The ground-state spin of spins 1/2 on an elongated hexagonal bipyramid

All 14 sites have spin s = 1/2. H = Σ J Sᵢ·Sⱼ over 30 bonds:
J = 1 on the path 1–2–…–6, the path 7–8–…–12, 1–6, 1–7, 1–13, 2–8, 2–13, 3–9, 3–13, 4–10, 4–13, 5–11, 5–13, 6–12, 6–13, 7–12, 7–14, 8–14, 9–14, 10–14, 11–14, 12–14
Without diagonalizing, which total spin from 0 to 7 has the least energy E(S)? M is the total Sᶻ.

Bounds are rounded outwards (lower ones down, upper ones up). Differences and the percentage come from the printed bounds.

Lieb–Mattis fails on the loop 1–2–13–1, with its 3 antiferromagnetic bonds. A best collinear state turns 2, 4, 6, 7, 9, 11 down and frustrates 1–13, 3–13, 5–13, 8–14, 10–14, 12–14, for an energy −7.5 + 2×1.5 = −4.5 and |M| = 1. Others tie with it at |M| = 0. A matrix-product state certifies E(0) ≤ −7.8227. Any sector with a lower bound above that is out.

Split H − 1.5M into solvable pieces and their symmetry images, whose minima add up to a lower bound. S(A) sums the spins on the sites A, and a ⊗ b → c gives the sizes of two spins and of their sum. M′ is a piece's own M:
  0.25 S(1,2,13)² − 0.25M′ is least at spin 1/2: 0.25×0.75 − 0.25×(1/2) = 0.0625 [12 images]
  0.5 S(1,8)·S(2,7) − 0.5M′ is least at 1 ⊗ 1 → 0: 0.5×(−2) − 0.5×0 = −1 [6 images]
Bonds in several pieces get their full J: 2×0.5 = 1 on 1–2, 1–7, 1–13 (and bonds equivalent by symmetry). The pieces' fields total 2×0.5 + 2×0.25 = 1.5 on 1…12; 6×0.25 = 1.5 on 13, 14. Subtract the squares' s(s+1) terms, 6.75. The sum is 12×0.0625 − 6×1 − 6.75 = −12, so at M = S, E(S) ≥ −12 + 1.5S. That reaches −7.8227 at S ≈ 2.78, and excludes S ≥ 3.

A moment bound minimizes ⟨H⟩ requiring only ⟨O†O⟩ ≥ 0 for spin polynomials O of a given degree (at degree 3, scalars and vectors on connected sites), and that S² acts as S(S+1) in the moments used. Optimality adds two facts about a sector's lowest state: ⟨[H, Sᵢ·Sⱼ×Sₖ]⟩ = 0, and ⟨[O, [H, O]]⟩ ≥ 0 for O = Σ c Sᵢ·Sⱼ. Certified bounds on E(S) (costs are for S = 0), with a dash where one wasn't run:
S | multiplets | degree 1 (10 moments, <0.1 s) ≥ | degree 2 (180, 0.2 s) ≥ | + optimality (180, 0.4 s) ≥ | + degree 3 (1067, 2 s) ≥ | trial ≤
0 | 429 | −14.6251 | −8.0611 | −8.0228 | −7.8514 | −7.8227
1 | 1001 | −14.1251 | −7.6258 | −7.5471 | −7.4169 | −7.3145
2 | 1001 | −13.1251 | −6.5146 | – | – | –
3 | 637 | −11.6251 | −4.8378 | – | – | –
The spins not listed are already excluded.

Degree 1 removes none; degree 2 removes S = 1 and 2. E(0) is enclosed to 0.0287 (0.37% of 7.8227). So the ground state has S = 0. The lowest level of another spin lies between −7.4169 + 7.8227 = 0.4058 and −7.3145 + 7.8514 = 0.5369 higher. In H − hM, no higher spin crosses before h = 0.4058.

Uncertified, symmetrized ⟨Sᵢ·Sⱼ⟩ at S = 0 in the last relaxation (trial state in brackets), for one bond of each symmetry class: −0.29 (−0.28) on 1–2, −0.45 (−0.46) on 1–7, −0.14 (−0.14) on 1–13.